He⁺ in a hard sphere with a magnetic field

In atomic units and without spin, H = ½(p + A)² − 2/r, with A = 4(−y, x, 0), in the continuum ball r < 1, with ψ = 0 at its wall. Enclose E, the lowest level with L_z = 0 and even parity in z. Levels are counted within that sector.

Bounds are rounded outwards (lower ones and floors down, upper ones up). Gaps come from the printed numbers.

Split off U = 8(x² + y²), which is at least 0 in the ball. The rest, including 4L_z, separates, and local energies bound its first levels:
level | orbital | at least
1 | 1s | −0.51
2 | 3d | 13.31
3 | 2s | 13.31

Try f = (1 − r)Y(0, 0), where Y(ℓ, m) are normalized spherical harmonics with Condon–Shortley signs.
  (x² + y²)Y(0, 0) = r²[(2/3)Y(0, 0) − (2√5/15)Y(2, 0)], and ⟨r²⟩ = 2/7.
With ⟨½p²⟩ = 5 and ⟨1/r⟩ = 5/2, E ≤ 5 − 5 + 32/21 ≤ 1.53, and the variance is 17.07. Temple's bound E ≥ ⟨H⟩ − variance/(ρ − ⟨H⟩) needs a floor ρ under level 2 but above ⟨H⟩, and 13.31 is one.

With ρ = 13.31 as the floor for level 2, the single function f gives about 1.524 − 17.07/11.79, so E ≥ 0.0. Four orthogonal functions, each normalized, do better:
function | row of H | row of H² | coefficient
(1 − r)Y(0, 0) | 1.524, 3.654, −0.823, 0 | 19.397, 81.405, −18.644, −9.725 | 50
(1 − r)(r − 1/2)Y(0, 0) | 3.654, 15.778, −0.871, −0.602 | 81.405, 398.057, −39.904, −54.376 | −8
r²(1 − r)Y(2, 0) | −0.823, −0.871, 16.939, 7.939 | −18.644, −39.904, 438.894, 883.764 | 4
r²(1 − r)(r − 7/10)Y(2, 0) | 0, −0.602, 7.939, 46.243 | −9.725, −54.376, 883.764, 3899.931 | −1
That mixture has ⟨H⟩ ≈ 1867.259/2581 ≈ 0.723, ⟨H²⟩ ≈ 7895.011/2581 ≈ 3.059 and variance 2.54, so 0.52 ≤ E ≤ 0.73.

Lehmann's lower bound is Temple's for the best mixture. Here it and Ritz's upper bound use polynomials in r, x, y and z that vanish at the wall, and Δ ≈ 13.6 is the distance to level 2.
degree | functions | Lehmann from 13.31 | Ritz | gap/Δ | seconds, given the matrices
1 | 1 | 0.0 | 1.6 | 0.12 | 0.005
2 | 2 | 0.50 | 0.65 | 0.011 | 0.005
3 | 4 | 0.577 | 0.589 | 8.8e-4 | 0.004
4 | 6 | 0.58361 | 0.58399 | 2.8e-5 | 0.004
5 | 9 | 0.58377 | 0.58393 | 1.2e-5 | 0.005
7 | 16 | 0.58390521 | 0.58390549 | 2.1e-8 | 0.004

The best function has ⟨x² + y²⟩ ≈ 0.126 (f has 0.190), and its largest weights are 0.9981 on Y(0, 0), 0.0018 on Y(2, 0) and 1.5e-6 on Y(4, 0) (uncertified).

Scaling the applied field:
factor | steps in s | level 2's floor before | after | lower | upper
0.1 | 0 | 13.31 | 13.31 | −0.4884 | −0.4883
0.3 | 0 | 13.31 | 13.31 | −0.3958 | −0.3957
0.7 | 0 | 13.31 | 13.31 | 0.0507 | 0.0508
1 | 0 | 13.31 | 13.31 | 0.5839 | 0.5840
1.3 | 1 | 13.31 | 14.72 | 1.2506 | 1.2507